⁹³Ru in the p1/2–g9/2 shell model with pairing and quadrupole forces, spin 5/2

⁹³Ru is modelled as six protons and eleven neutrons outside an inert ⁷⁶Sr core, in the finite basis of the orbits 1p1/2 and 0g9/2 at ε = 0 and 0.9 MeV. They interact only through isovector pairing of time-reversed states, with G = 0.15 MeV (so that a J = 0 pair in one orbit gains (j + ½)G), and the force −0.05 MeV·(r₁r₂/b²)² P₂(cos θ₁₂) between distinct nucleons, for oscillator orbitals of length b. Bound E, the lowest of the 60 levels with spin I = 5/2 and either parity.

After allowing for any numerical error, bounds are rounded outwards (lower ones down, upper ones up). Gaps come from the printed numbers.

Diagonal elements of the interaction V, in MeV:
p1/2–p1/2, J = 0, 1: −0.15, 0
p1/2–g9/2, J = 4, 5: 0, 0 (T = 0) and 0, 0 (T = 1)
g9/2–g9/2, J = 0…9: −1.12, −0.32, −0.24, −0.13, −0.01, 0.11, 0.18, 0.18, 0.07, −0.20
Between J = 0 pairs in p1/2, g9/2, V ≈ [−0.15, −0.34; −0.34, −1.12].

Average over all determinants of protons (p1/2)² (g9/2)⁴, neutrons (p1/2)² (g9/2)⁹. Pair counts times means of the unrounded V, isospin 0 then 1, are 3·0 + 3·(−0.150) for p1/2–p1/2 and 19.8·(−0.033) + 58.2·0.024 for g9/2–g9/2, with a mean of 0 for the other 52 pairs. With Σε = 11.7, this centroid, taken without regard to spin, is 11.99.

H is the sum over 136 pairs of V + (ε₁ + ε₂)/16, whose lowest eigenvalues, with their (J, T), are at least −1.121 (0⁺, 1), −0.210 (1⁺, 0), −0.127 (2⁺, 1) and −0.088 (9⁺, 0). So E ≥ 136·(−1.121) ≥ −152.46. By Sasaki's bound one pair state holds at most (17 − 1)/2 = 8 pairs, so filling the multiplets gives E ≥ 24·(−1.121) + 24·(−0.210) + 88·(−0.127) ≥ −43.12.

Minimizing ⟨H⟩ over two-body density matrices that obey necessary conditions gives a lower bound. Coupled to good angular momentum, the matrix has 18 entries, with ⟨I²⟩ = 35/4 (which fixes the spin only on average) and ⟨T²⟩ ≥ 35/4. D, Q and G require ⟨O†O⟩ ≥ 0 for O = aa, a†a† and a†a, and T1 and T2 require ⟨O†O + OO†⟩ ≥ 0 for a†a†a† and a†a†a, in blocks labelled by the rank, parity and isospin of O. Where a row's optimum clearly violates a block not yet imposed, one is named. The last row gives up isospin averaging, to fix exactly Z = 6 valence protons.
conditions | blocks, largest size | E ≥ | gap | violated eigenvalue | time
D | 14, 2 | −76.75 | 7115% | G(1⁺, 0): −26 | 8 ms
DQ | 28, 2 | −0.74 | 935% | G(3⁺, 0): −0.81 | 10 ms
DG | 38, 2 | 6.83 | 320% | Q(7⁺, 0): −0.13 | 20 ms
DQG | 52, 2 | 8.15 | 212% | T2(3/2⁺, 1/2): −0.17 | 30 ms
+T1 | 93, 5 | 8.15 | 212% | T2(3/2⁺, 1/2): −0.17 | 50 ms
+T2 | 140, 16 | 9.04 | 140% | – | 0.1 s
+sharp Z | 156, 32 | 9.79 | 79% | – | 0.3 s
From above, diagonalization in the better parity sector (339 states, 0.4 s) gives 10.76. So 9.79 ≤ E ≤ 10.76 MeV, with the lower bound from the +sharp Z row, whose own certificate isn't printed. Gaps to that upper bound are shares of 1.23 MeV, the trial state's gain below the centroid.

In the trial state, the DQG certificate's squares make up its gap of 2.61 MeV (G 59%, Q 41%). Of its 24 G blocks, these matter most. Listed, from unrounded values, are the lowest eigenvalue at the DQ optimum, the MeV lost if the block is dropped, its squares' value in the trial state, and the main transitions in its leading square.
block | eigenvalue | loss | value | transitions
(3⁺, 0) | −0.81 | 0.52 | 0.13 | 100% g9/2→g9/2
(9⁺, 0) | −0.58 | 0.42 | 0.57 | 100% g9/2→g9/2
(5⁺, 0) | −0.73 | 0.11 | 0.78 | 100% g9/2→g9/2
(4⁻, 0) | −0.63 | 0.038 | 0.02 | 98% g9/2→p1/2
(5⁻, 0) | −0.63 | 0.038 | 0.03 | 97% g9/2→p1/2
(1⁺, 0) | −0.67 | 0.036 | <0.001 | 99% p1/2→p1/2

The orbits' occupations (uncertified), and the number of pairs in the fullest J = 0 isotriplet:
optimum | p1/2 | g9/2 | pairs
DQ | 3.46 | 13.54 | 11.86
DQG | 3.93 | 13.07 | 3.39
+T1 | 3.93 | 13.07 | 3.39
+T2 | 3.91 | 13.09 | 3.25
diagonalization | 3.97 | 13.03 | 2.98

The lowest level of each of these spins, with the same H, has these two lower bounds and upper bound:
I | DQG | +T2, proton number fixed exactly | E ≤
1/2 | 8.13 | 9.98 | 11.07
3/2 | 8.14 | 9.87 | 11.04
5/2 | 8.15 | 9.79 | 10.76
7/2 | 8.18 | 9.74 | 10.87
9/2 | 8.21 | 9.73 | 9.97
11/2 | 8.25 | 9.77 | 10.82
13/2 | 8.30 | 9.85 | 10.77
These figures can't order I = 3/2, 5/2, 7/2, 11/2 or 13/2 against I = 9/2. Above the I = 9/2 level, I = 1/2 lies at 0.01 to 1.34 MeV.